Anisotropic three-photon Rabi model with a Stark term and a Kerr term: bounds on ⟨a†²a²⟩

A doublet (σz = ±1, σ₊ = σ₋† = |↑⟩⟨↓|) couples to an untruncated oscillator a. In units of a's quantum,
H = a†a + 2.5σz + 0.5σz a†a + 0.5a†²a² + 0.15(a³σ₊ + a†³σ₋) + 0.02(a†³σ₊ + a³σ₋).
Enclose ⟨a†²a²⟩ in the lowest of the states that H connects to |0,↓⟩ (no quanta).

Bounds are rounded outwards (lower ones down, upper ones up), and pivots are rounded down. Widths come from the printed numbers.

a³σ₊ annihilates |0,↓⟩, and a†³σ₊ and a†³σ₋ alternately generate |0,↓⟩, |3,↑⟩, |6,↓⟩, |9,↑⟩, |12,↓⟩, …. In this chain d(n) = ⟨n|H|n⟩ and β(n) = ⟨n−1|H|n⟩², counting sites from 0.
|6j,↓⟩: d(2j) = 6j − 2.5 − 0.5(6j) + 0.5(6j)(6j−1) = 18j² − 2.5, β(2j) = 0.0225(6j)(6j−1)(6j−2).
|6j+3,↑⟩: d(2j+1) = (6j+3) + 2.5 + 0.5(6j+3) + 0.5(6j+3)(6j+2) = 18j² + 24j + 10, β(2j+1) = 0.0004(6j+3)(6j+2)(6j+1).
Thus d = −2.5, 10, 15.5, 52, 69.5, 130, 159.5, 244, … and β = 0, 0.0024, 2.7, 0.2016, 29.7, 1.092, 110.16, 3.192, ….

The lowest state is a trial state for H + εa†²a², whose lowest level therefore obeys E(ε) ≤ E(0) + ε⟨a†²a²⟩. So E(0) is needed from above, and E(±ε) from below. The state ψ = (200, −1) has Σψ² = 40001 and Σdψ² = −100000 + 10 = −99990, and the links subtract 2(200√0.0024) ≥ 19.5, so ⟨H⟩ ≤ (−99990 − 19.5)/40001 ≤ −2.5001. Its own value of a†²a², (6)/40001 ≈ 1.50e-4, is no bound.

For ε = 0.05, d(2j) = 19.8j² − 0.3j − 2.5 and d(2j+1) = 19.8j² + 25.5j + 10.3. For any weight q > 0, a link can lower the energy by at most qψ(n)² + (β/q)ψ(n−1)², by a completed square. So H ≥ diag R, with R(n) = d(n) − q(n) − β(n+1)/q(n+1) and q(0) = 0. The weights q(2j) = 0.4(6j)(6j−1) and q(2j+1) = 0.4(6j+3)(6j+2) give
R(2j) = 19.8j² − 0.3j − 2.5 − 0.4(6j)(6j−1) − 0.001(6j+1) = 5.4j² + 2.094j − 2.501,
R(2j+1) = 19.8j² + 25.5j + 10.3 − 0.4(6j+3)(6j+2) − 0.05625(6j+4) = 5.4j² + 13.1625j + 7.675.
Beyond site 3, R(n) ≥ R(4) = 23.287 ≥ x = −2.5003, so there the pivots of H − x, eliminated inwards by p(n) = d(n) − x − β(n+1)/p(n+1), are at least q(n). From q(4) = 52.8, rounding down:
p(3): 58.1003 − 29.7/52.8 → 57.5378
p(2): 19.5003 − 0.2016/57.5378 → 19.4967
p(1): 12.8003 − 2.7/19.4967 → 12.6618
p(0): 0.0003 − 0.0024/12.6618 → 0.0001
All are positive, so E(0.05) ≥ −2.5003.

For ε = −0.05, d(2j) = 16.2j² + 0.3j − 2.5 and d(2j+1) = 16.2j² + 22.5j + 9.7. The same q gives R(2j) = 1.8j² + 2.694j − 2.501 and R(2j+1) = 1.8j² + 10.1625j + 7.075. Beyond site 3, R(n) ≥ R(4) = 10.087 ≥ x = −2.5003, and from q(4) = 52.8:
p(3): 50.9003 − 29.7/52.8 → 50.3378
p(2): 16.5003 − 0.2016/50.3378 → 16.4962
p(1): 12.2003 − 2.7/16.4962 → 12.0366
p(0): 0.0003 − 0.0024/12.0366 → 0.0001
So E(−0.05) ≥ −2.5003.

Hence ⟨a†²a²⟩ ≥ (−2.5003 + 2.5001)/0.05 = −0.004 (which is trivial) and ⟨a†²a²⟩ ≤ (−2.5001 + 2.5003)/0.05 = 0.004. With more digits in the energies, and ⟨a†²a²⟩ ≈ 9.83e-5 as the scale:
last site kept | ε | lower | upper | width/⟨a†²a²⟩
1 | ±0.1 | 0.000055 | 0.000136 | 0.82
1 | ±0.01 | −0.00026 | 0.00045 | 7.2
1 | ±0.001 | −0.0035 | 0.0037 | 73
3 | ±0.1 | 0.000093 | 0.000105 | 0.12
3 | ±0.01 | 0.0000977 | 0.0000990 | 0.013
3 | ±0.001 | 0.00009810 | 0.00009850 | 0.0041
5 | ±0.1 | 0.000093 | 0.000105 | 0.12
5 | ±0.01 | 0.0000977 | 0.0000990 | 0.013
5 | ±0.001 | 0.00009810 | 0.00009850 | 0.0041

The curvature −E″(0) ≈ 1.1e-4 adds about 1.1e-4|ε| to the width at small ε, while errors in the energies are divided by |ε|. From the row with last site 5 and ε = ±0.001, 0.00009810 ≤ ⟨a†²a²⟩ ≤ 0.00009850.